Is Seidl's plan optimal for three particles with a Gaussian repulsion?

On a continuous line, the unit cells from x = 0 to 9 have constant densities ρ = A 0.1, B 0.1, C 0.1, D 0.2, E 0.4, F 0.8, G 0.6, H 0.4, J 0.3. Pairs at distance d repel with w = exp(−d²/42.25). V is the least mean repulsion of any plan, a joint distribution of the 3 positions with density ρ.

Bounds on V are rounded outwards (lower ones down, upper ones up), and percentages come from the printed numbers. Numbers after “at least” are rounded down, and those after “within” up, as is the constant κ.

With ∫xρ = 16.8 and ∫x²ρ = 105.400, the mean d² of a pair is at most (105.400 − 282.24/3) = 11.32, which would need a fixed centre of mass. As w is falling and convex in d², V ≥ 2.294.

The running totals of ρ are 0.1, 0.2, 0.3, 0.5, 0.9, 1.7, 2.3, 2.7, 3. Seidl's plan puts particles where they reach t, t + 1 and t + 2, for t uniform in (0, 1), moving linearly through
t | positions | repulsion, at the unrounded positions
0 | 0, 5.13, 6.5 | 1.861
0.1 | 1, 5.25, 6.67 | 2.073
0.2 | 2, 5.38, 6.83 | 2.290
0.3 | 3, 5.5, 7 | 2.495
0.5 | 4, 5.75, 7.5 | 2.608
0.7 | 4.5, 6, 8 | 2.606
0.9 | 5, 6.33, 8.67 | 2.565
1 | 5.13, 6.5, 9 | 2.520
Integrating over t gives V ≤ 2.458059. The plan would be optimal if w were convex in d, but w is concave below d ≈ 4.60. The tangent at d = 7.29 stays under w down to 0, and using it on that stretch makes w convex and gives V ≥ 2.190097. The two differ because neighbours come within 1.34.

A plan on cell centres becomes a continuous one, with the same distances, when all particles slide together across their cells. This one gives V ≤ 2.423:
probability | cells | d | repulsion, rounded
0.1 | AGG | 6, 6, 0 | 0.427 + 0.427 + 1.000 = 1.854
0.1 | BGG | 5, 5, 0 | 0.553 + 0.553 + 1.000 = 2.106
0.1 | CGH | 4, 5, 1 | 0.685 + 0.553 + 0.977 = 2.215
0.2 | DFJ | 2, 5, 3 | 0.910 + 0.553 + 0.808 = 2.271
0.3 | EFH | 1, 3, 2 | 0.977 + 0.808 + 0.910 = 2.695
0.1 | EFJ | 1, 4, 3 | 0.977 + 0.685 + 0.808 = 2.470
0.1 | FFG | 0, 1, 1 | 1.000 + 0.977 + 0.977 = 2.954

For a lower bound, take any plan and round each coordinate up or down at random, independently and without bias, to a mesh of spacing h. That adds a variance of h²/6 on average, so if w″ ≤ κ the repulsion rises by at most κh²/6 for each pair, or κh²/2 in all. Here w″ peaks at d² = 63.375, and κ = 0.0212 suffices. Whatever the plan, each cell's weight goes equally to its ends, giving node occupations m. So for any potential u on the nodes, the rounded plan costs at least the mesh bound, Σmu + min(repulsion − Σu), minimized over all their configurations. For h = 1, with an optimal u rounded:
x = 0, 1, 2, 3, 4, 5, 6, 7, 8, 9: m = 0.05, 0.1, 0.1, 0.15, 0.3, 0.6, 0.7, 0.5, 0.35, 0.15; u = 0, 0.24, 0.494, 0.745, 0.978, 1.132, 1.175, 1.071, 0.881, 0.634
Rounded down, Σmu is 2.9192 and the minimum is −0.5300, with particles at 4, 6 and 8.

Finer meshes, with upper bounds from sliding plans across cells of side h (the best of which stands for V in gap/V), give
h | nodes | mesh bound | κh²/2, rounded up | V ≥ | V ≤ | gap/V | time
1 | 10 | 2.389 | 0.011 | 2.378 | 2.423 | 1.9% | 0.02 s
1/2 | 19 | 2.4025 | 0.0027 | 2.3998 | 2.4110 | 0.47% | 0.01 s
1/4 | 37 | 2.40626 | 0.00067 | 2.40559 | 2.40841 | 0.12% | 0.03 s
1/8 | 73 | 2.40723 | 0.00017 | 2.40706 | 2.40776 | 0.029% | 0.1 s
1/16 | 145 | 2.407469 | 0.000042 | 2.407427 | 2.407600 | 0.0072% | 0.3 s
1/32 | 289 | 2.407526 | 0.000011 | 2.407515 | 2.407561 | 0.0019% | 2 s

In the finest mesh plan, particles can coincide, and the centre of mass has variance 0.22, against 0.70 in Seidl's. A particle's mean distance to its nearest neighbour, by its cell, is (uncertified)
cell | A | B | C | D | E | F | G | H | J
Seidl's plan | 4.69 | 3.81 | 2.94 | 2.12 | 1.52 | 1.52 | 1.42 | 1.75 | 2.25
mesh plan | 6.01 | 5.08 | 3.80 | 2.41 | 0.68 | 0.65 | 0.56 | 1.59 | 3.30

The best of these bounds are 2.407515 ≤ V ≤ 2.407561, so Seidl's plan is too high by at least 2.0%. Changing the range in w = exp(−d²/s), and taking the better of the mesh h = 1/16 and the bounds from Seidl's plan:
s | V ≥ | V ≤ | Seidl's plan | which is
4 | 0.84670 | 0.84713 | 0.84713 | within 0.051%, but not proved optimal
16 | 1.8352 | 1.8356 | 1.8869 | too high by at least 2.7%
110.25 | 2.7328 | 2.7330 | 2.7678 | too high by at least 1.2%
380.25 | 2.9147 | 2.9148 | 2.9290 | too high by at least 0.48%